Temple's bound for Li₂He₂H₃¹²⁺ as a piece of the simple cubic lattice

Nuclei 1–7, of charges 1, 3, 2, 1, 3, 2, 1, are fixed at (0,0,1), (0,1,0), (0,1,1), (0,2,1), (1,2,0), (1,2,1) and (2,2,1), in units of 0.5. An electron in ℝ³, at distances r₁, …, r₇ from them, has H = −½Δ − 1/r₁ − 3/r₂ − 2/r₃ − 1/r₄ − 3/r₅ − 2/r₆ − 1/r₇ in atomic units. We enclose its ground energy E from a trial function's mean ⟨H⟩ and variance σ².

Bounds are rounded outwards (lower ones down, upper ones up), and gaps come from the printed numbers. Each basis's ⟨H⟩ and Eckart's numerator are rounded up, and ρ and Eckart's denominator down.

The point group Cs makes the sites within {1,7}, {2,5} and {3,6} equivalent. The distances, which the sums use unrounded, are
site | to 1 | to 2 | to 3 | to 4 | to 5 | to 6 | to 7 | others' charge/distance, summed | ⟨H⟩ in its 1s orbital
1 | 0 | 0.707 | 0.5 | 1 | 1.22 | 1.12 | 1.41 | 14.2 | −9.47
2 | 0.707 | 0 | 0.5 | 0.707 | 0.707 | 0.866 | 1.22 | 14.2 | −17.8
3 | 0.5 | 0.5 | 0 | 0.5 | 0.866 | 0.707 | 1.12 | 17.2 | −15.7
4 | 1 | 0.707 | 0.5 | 0 | 0.707 | 0.5 | 1 | 18.5 | −10.5

The ground state has no node, so the group leaves it unchanged, and all trial functions below are invariant too. If ρ is at most the next level of that symmetry, then ⟨(H−E)(H−ρ)⟩ ≥ 0, so E ≥ ⟨H⟩ − σ²/(ρ − ⟨H⟩) once ⟨H⟩ < ρ. Birman–Schwinger with N Sturmian shells on each of the 7 sites and a bounded tail certifies these floors under the first three such levels:
N | lowest | second | third | time
2 | −23.0 | −17.7 | −14.6 | 20 ms
4 | −21.0 | −14.6 | −12.4 | 30 ms
6 | −20.9 | −14.3 | −12.4 | 90 ms
8 | −20.9 | −14.2 | −12.4 | 0.5 s
10 | −20.80 | −14.18 | −12.30 | 2.3 s
So take ρ = −14.2.

As a first trial function u, add up
−2e^(−1.5rᵢ²) + e^(−12rᵢ²) for i = 1,7;
2e^(−1.5rᵢ²) + 10e^(−12rᵢ²) for i = 2,5;
3e^(−1.5rᵢ²) + 7e^(−12rᵢ²) for i = 3,6;
−2e^(−1.5r₄²) + 4e^(−12r₄²).
With T = −½Δ and V = T − H, normalized u has ⟨T⟩ = 5.38, ⟨V⟩ = 25.14, ‖Tu‖² = 99.3, 2⟨Tu,Vu⟩ = 381.7 and ⟨V²⟩ = 722.6. So ⟨H⟩ is in [−19.77, −19.76] and σ² = ‖Hu‖² − ⟨H⟩² ≈ 99.3 − 381.7 + 722.6 − 390.6, from unrounded integrals, is at most 49.6, which gives E ≥ −19.77 − 49.6/5.56 ≥ −28.7.

Now give each site Gaussians with exponents 0.3×2.5ʲ, j = 0–31 for s, 1–10 for p, 1–6 for d and 2–4 for f, and keep their combinations of that symmetry; the interval integrals take 14 s. Temple uses the Ritz vector, and Lehmann's bound is Temple's maximized over the basis, which grows in j or in angular momentum, whichever gives the smaller σ². The split is the percentage of σ² within 0.03 of a site, from 0.03 to 0.3, and beyond 0.3 (uncertified).
basis | size | ⟨H⟩ | σ² ≤ | split | Temple | Lehmann | its gap/(−E)
s, j≤3 | 16 | −20.14 | 36.7 | 31/52/17 | −26.4 | −25.0 | 23%
s, j≤6 | 28 | −20.43 | 22.1 | 62/22/16 | −24.0 | −23.0 | 12%
s, j≤10 | 44 | −20.44 | 9.28 | 33/30/37 | −22.0 | −21.7 | 6.1%
sp, j≤10 | 154 | −20.770 | 3.30 | 86/6/8 | −21.28 | −21.14 | 1.8%
sp, j≤15 | 174 | −20.7707 | 0.715 | 43/21/36 | −20.880 | −20.865 | 0.45%
spd, j≤15 | 282 | −20.7798 | 0.324 | 93/2/5 | −20.830 | −20.821 | 0.20%
spd, j≤20 | 302 | −20.77989 | 0.0535 | 57/15/28 | −20.7881 | −20.7872 | 0.035%
spd, j≤25 | 322 | −20.77989 | 0.0267 | 14/31/55 | −20.7840 | −20.7832 | 0.016%
spdf, j≤25 | 397 | −20.780160 | 0.00464 | 69/18/13 | −20.78087 | −20.78082 | 0.0032%
spdf, j≤31 | 421 | −20.780160 | 0.00176 | 17/48/35 | −20.78043 | −20.78039 | 0.0011%
In the last row Temple's bound is 0.00176/6.58 ≈ 0.00027 under ⟨H⟩, and beats the Sturmian floor −20.80.

Raising the top exponent from 279397 to 2.7×10⁷ divides σ² by 6.1 and lifts Temple's bound by 0.042, while the unrounded ⟨H⟩ moves by 4×10⁻⁸. A missing cusp costs variance in proportion to (charge × ψ)² at the site. The best ψ has |ψ| = 0.28 at {1,7}, |ψ| = 2.0 at {2,5}, |ψ| = 1.4 at {3,6} and |ψ| = 0.87 at {4}, which, counting every site, predicts shares of <1%, 81%, 18% and 1%; within 0.03 of the sites, the row spd, j≤15 has <1%, 82%, 17% and 1%.

Leaving out some of the 421 functions moves the two unrounded bounds as follows:
left out | ⟨H⟩ rises by | Lehmann falls by
j>10 | 3.8×10⁻⁵ | 0.30
exponents up to 0.75 | 1.5×10⁻⁶ | 8.7×10⁻⁶
p | 0.0040 | 0.057
d | 0.0039 | 0.023
f | 0.00026 | 0.0024
those on {1,7} | 0.00047 | 0.0090
those on {2,5} | 0.18 | 0.19
those on {3,6} | 0.042 | 0.067
those on {4} | 0.0017 | 0.019

With ρ = −17.7 from N = 2, Temple's last gap would be 0.00057 in place of 0.00027. Ignoring symmetry, ρ couldn't exceed the first excited level, about −16.45 (uncertified), which would widen the gap at least 1.5-fold. Lehmann's method with two levels under ρ = −12.3 gives E ≥ −20.78034. Its floor for the second level of this symmetry, with the second Ritz value, puts that level in [−14.15984, −14.15934], which is [6.62032, 6.62100] above E. By Eckart's inequality, at most (⟨H⟩ − E)/(ρ − E) ≤ 0.00018/6.58 ≤ 2.8×10⁻⁵ of the last Ritz vector's squared norm lies outside the true state. Altogether −20.78034 ≤ E ≤ −20.78016.